Weighted clusters for the spin-1 XXZ model with single-ion anisotropy on a six-coordinated trigonal net, J = (0.5, 0.2, 1), Δ = 2, D = 1

Spins 1 sit on an infinite six-coordinated trigonal net. Its 3D cell has three sites (A1 to A3), and A3(−1,0,1) is A3 shifted by (−1,0,1) cells. Each cell's nine bonds form three symmetry classes:
class 1, J₁ = 0.5: A1–A2, A1–A3(−1,0,1), A2–A3(−1,0,−1) (making chains)
class 2, J₂ = 0.2: A1–A2(0,1,1), A1–A3(0,1,0), A2–A3 (making chains)
class 3, J₃ = 1: A1–A1(1,1,0), A2–A2(0,1,0), A3–A3(1,0,0) (making chains)
H = Σ J (SˣᵢSˣⱼ + SʸᵢSʸⱼ + Δ SᶻᵢSᶻⱼ) + D Σ (Sᶻᵢ)² counts each bond once, with Δ = 2, D = 1 and ħ = 1. Bound the ground-state energy per site, e.

Bounds are rounded outwards (lower ones down, upper ones up), and the levels in the term-by-term sum down. Unless stated otherwise, gaps and percentages come from the printed numbers.

Let t₁, t₂, t₃ be the means of ⟨SˣSˣ + SʸSʸ⟩ over each class, z₁, z₂, z₃ those of ⟨SᶻSᶻ⟩ over each class and q that of ⟨(Sᶻ)²⟩ over the sites. Then e = 0.5 t₁ + 0.2 t₂ + t₃ + z₁ + 0.4 z₂ + 2z₃ + q. One bond splits by its total Sᶻ, with levels −0.5 ± √0.75, −1, −0.5, 0.5, 1 in class 1; −0.2 ± √0.12, −0.4, −0.2, 0.2, 0.4 in class 2; −1 ± √3, −2, −1, 1, 2 in class 3. (Sᶻ)² is 0 or 1. Term by term, e ≥ −1.3661 − 0.5465 − 2.7321 = −4.6447.

Any state bounds e from above. These repeat a unit along the given cell vectors, perhaps with commuting or disjoint gates on top, so that interval arithmetic can evaluate them on the infinite lattice.
optimized unit | repeated by | e ≤
twelve unentangled spins | (2,0,0) (1,1,1) (0,1,−1) | −1.4666
one 10-site, one 8-site and one 6-site cluster | (2,0,0) (1,2,1) (1,2,−1) | −1.6000
two 6-site clusters joined by four 3-site gates | (2,2,0) (1,0,1) (0,1,1) | −1.6670

For Anderson's cluster bound, spread one cell's total couplings, 1.5 for t₁, 0.6 for t₂, 3 for t₃, 3 for z₁, 1.2 for z₂, 6 for z₃ and 3 for q, over the matching terms in a cluster, to make an operator W. Averaged over its symmetry copies, ⟨W⟩ = 3e in the ground state, so e ≥ λ/3 for its lowest eigenvalue λ. The weights can be tuned, and other terms added with weights that cancel over equivalent places, since neither changes that average. These are five of 38 clusters tried with tuned weights, each the best trade-off of bound and simplicity in its size range, except IV, picked as a weaker contrast:
I, a pentagon: A1, A2, A3, A3(−1,0,0), A1(−1,−1,0)
II, a pentagon with one of its 20 neighbours: A1, A2, A3, A3(−1,0,0), A1(−1,−1,0), A2(0,1,0)
III, a pentagon with two of its 20 neighbours: A1, A2, A3, A3(−1,0,0), A1(−1,−1,0), A1(0,−1,0), A2(0,−1,0)
IV, a class-2 bond with five of its ten neighbours: A1, A2(0,1,1), A3(0,1,0), A3(−1,1,0), A3(0,1,1), A1(1,1,0), A1(−1,−1,0)
V, a pentagon with four of its 20 neighbours: A1, A2, A3, A3(−1,0,0), A1(−1,−1,0), A1(0,−1,0), A2(0,0,1), A2(0,1,1), A2(0,−1,0)

The table has certified lower bounds on e, with the number of free weights in brackets. The gap is from a row's best bound to the best trial state's energy, relative to 2.3337, that state's depth below the infinite-temperature energy 2/3.
cluster | sites | bonds by class | equal weights | tuned weights | added pair terms | added three-site terms | gap | seconds
I | 5 | 1+2+2 | −2.7993 | −2.5870 (8) | −2.5631 (13) | −2.5605 (20) | 38% | 0.3
II | 6 | 1+2+3 | −2.6856 | −2.5508 (11) | −2.5445 (23) | −2.5441 (51) | 38% | 1
III | 7 | 2+3+3 | −2.6956 | −2.4877 (16) | −2.4771 (27) | −2.4757 (41) | 35% | 3
IV | 7 | 2+3+3 | −2.7957 | −2.7189 (16) | −2.7152 (27) | −2.7147 (55) | 45% | 6
V | 9 | 3+5+4 | −2.6815 | −2.4772 (26) | −2.4628 (59) | not run | 34% | 50
On V, tuned weights close 20% of the gap from −2.6815 and added pair terms 1.4%. The 6 sites of II beat the 7 of IV by 0.1706.

Number the sites of II from 1 to 6. Each row's terms share its weight evenly.
for | terms | equal weight | mean in a ground state of that W | tuned weight
t₁ | 1–2 | 1.5 | −0.589 | 1.5
t₂ | 2–3 | 0.3 | −0.041 | 0.35
t₂ | 4–5 | 0.3 | −0.104 | 0.25
t₃ | 1–5 | 1 | −0.715 | 1.36
t₃ | 2–6 | 1 | −0.723 | 1.61
t₃ | 3–4 | 1 | −1.325 | 0.03
z₁ | 1–2 | 3 | −0.732 | 3
z₂ | 2–3 | 0.6 | 0.018 | 0.63
z₂ | 4–5 | 0.6 | −0.069 | 0.57
z₃ | 1–5 | 2 | −0.791 | 2.63
z₃ | 2–6 | 2 | −0.791 | 2.67
z₃ | 3–4 | 2 | −0.665 | 0.7
q | 1 | 0.5 | 0.833 | 0.41
q | 2 | 0.5 | 0.831 | 0.23
q | 3 | 0.5 | 0.668 | 0.35
q | 4 | 0.5 | 0.668 | 0.33
q | 5 | 0.5 | 0.858 | 0.98
q | 6 | 0.5 | 0.857 | 0.7
Equal weights let t₃ be −1.325 on 3–4 but −0.715 on the equivalent 1–5. Tuning gives these two terms the weights 0.030 and 1.4, and both means become −0.907 in a mixture of the tuned W's lowest states. For total Sᶻ = 0, 1, 2, 3, 4, W's lowest levels are −7.6537, −7.6532, −7.1013, −5.1294, −1.0697, and no other sector goes below the least of them. With these rounded weights, interval Cholesky factorization proves W ≥ −7.6537, so e ≥ −2.5513. The table's −2.5508 comes from a separate certificate, with the weights tuned to seven decimals.

That optimum still tells apart operators that the lattice makes equivalent. Added terms equalize the sets (a) and (b) in turn, each the best of up to four tried, using two of the twelve further free weights.
set | added terms | mean just before its turn | weight
(a) | Sᶻ₃Sᶻ₅ | 0.011 | −0.46
(a) | Sᶻ₃Sᶻ₆ | 0.061 | 0.46
(b) | SˣSˣ + SʸSʸ on 3–5 | 0.022 | −0.09
(b) | SˣSˣ + SʸSʸ on 3–6 | 0.092 | 0.09
The 18 earlier weights are now 1.5, 0.46, 0.14, 0.95, 2.04, 0.01, 3, 1.11, 0.09, 2.75, 3.21, 0.04, 0.79, 0.1, 0.04, 0.01, 1.42, 0.64. With this rounding, W ≥ −7.6358, so e ≥ −2.5453, a gain of 0.006. With unrounded weights, the two steps bring 82% and 18% of the gain. The table's −2.5445 comes from a separate certificate, with all 23 free weights tuned to seven decimals.

The best lower bound is the table's entry for V with added pair terms, whose certificate isn't printed. So −2.4628 ≤ e ≤ −1.6670, which is 0.2004 to 0.9962 below the unentangled state's −1.4666. Diagonalizing 9 sites with periods (2,1,0) (1,2,0) (0,0,1) gives an uncertified −0.9620, which the upper bound rules out for the infinite lattice.
uncertified mean | optimum of cluster V | best trial state | difference × coefficient in e
t₁ | −0.3766 | −0.0385 | 0.1691
t₂ | −0.1013 | 0.0000 | 0.0203
t₃ | −0.8223 | −0.3827 | 0.4396
z₁ | −0.6558 | −0.3068 | 0.3490
z₂ | −0.0461 | −0.3051 | −0.1036
z₃ | −0.7910 | −0.8793 | −0.1766
q | 0.8244 | 0.9223 | 0.0979
The last column adds up to 0.7957, which differs from cluster V's gap of 0.7958 owing to rounding.

Retuning cluster III, without added terms, at other values of D gives these bounds, beside some of its uncertified means:
D | e ≥ | q
0.25 | −3.1245 | 0.88
0.5 | −2.9060 | 0.86
0.75 | −2.6932 | 0.84
1.25 | −2.2910 | 0.77
1.5 | −2.1033 | 0.73
2 | −1.7607 | 0.63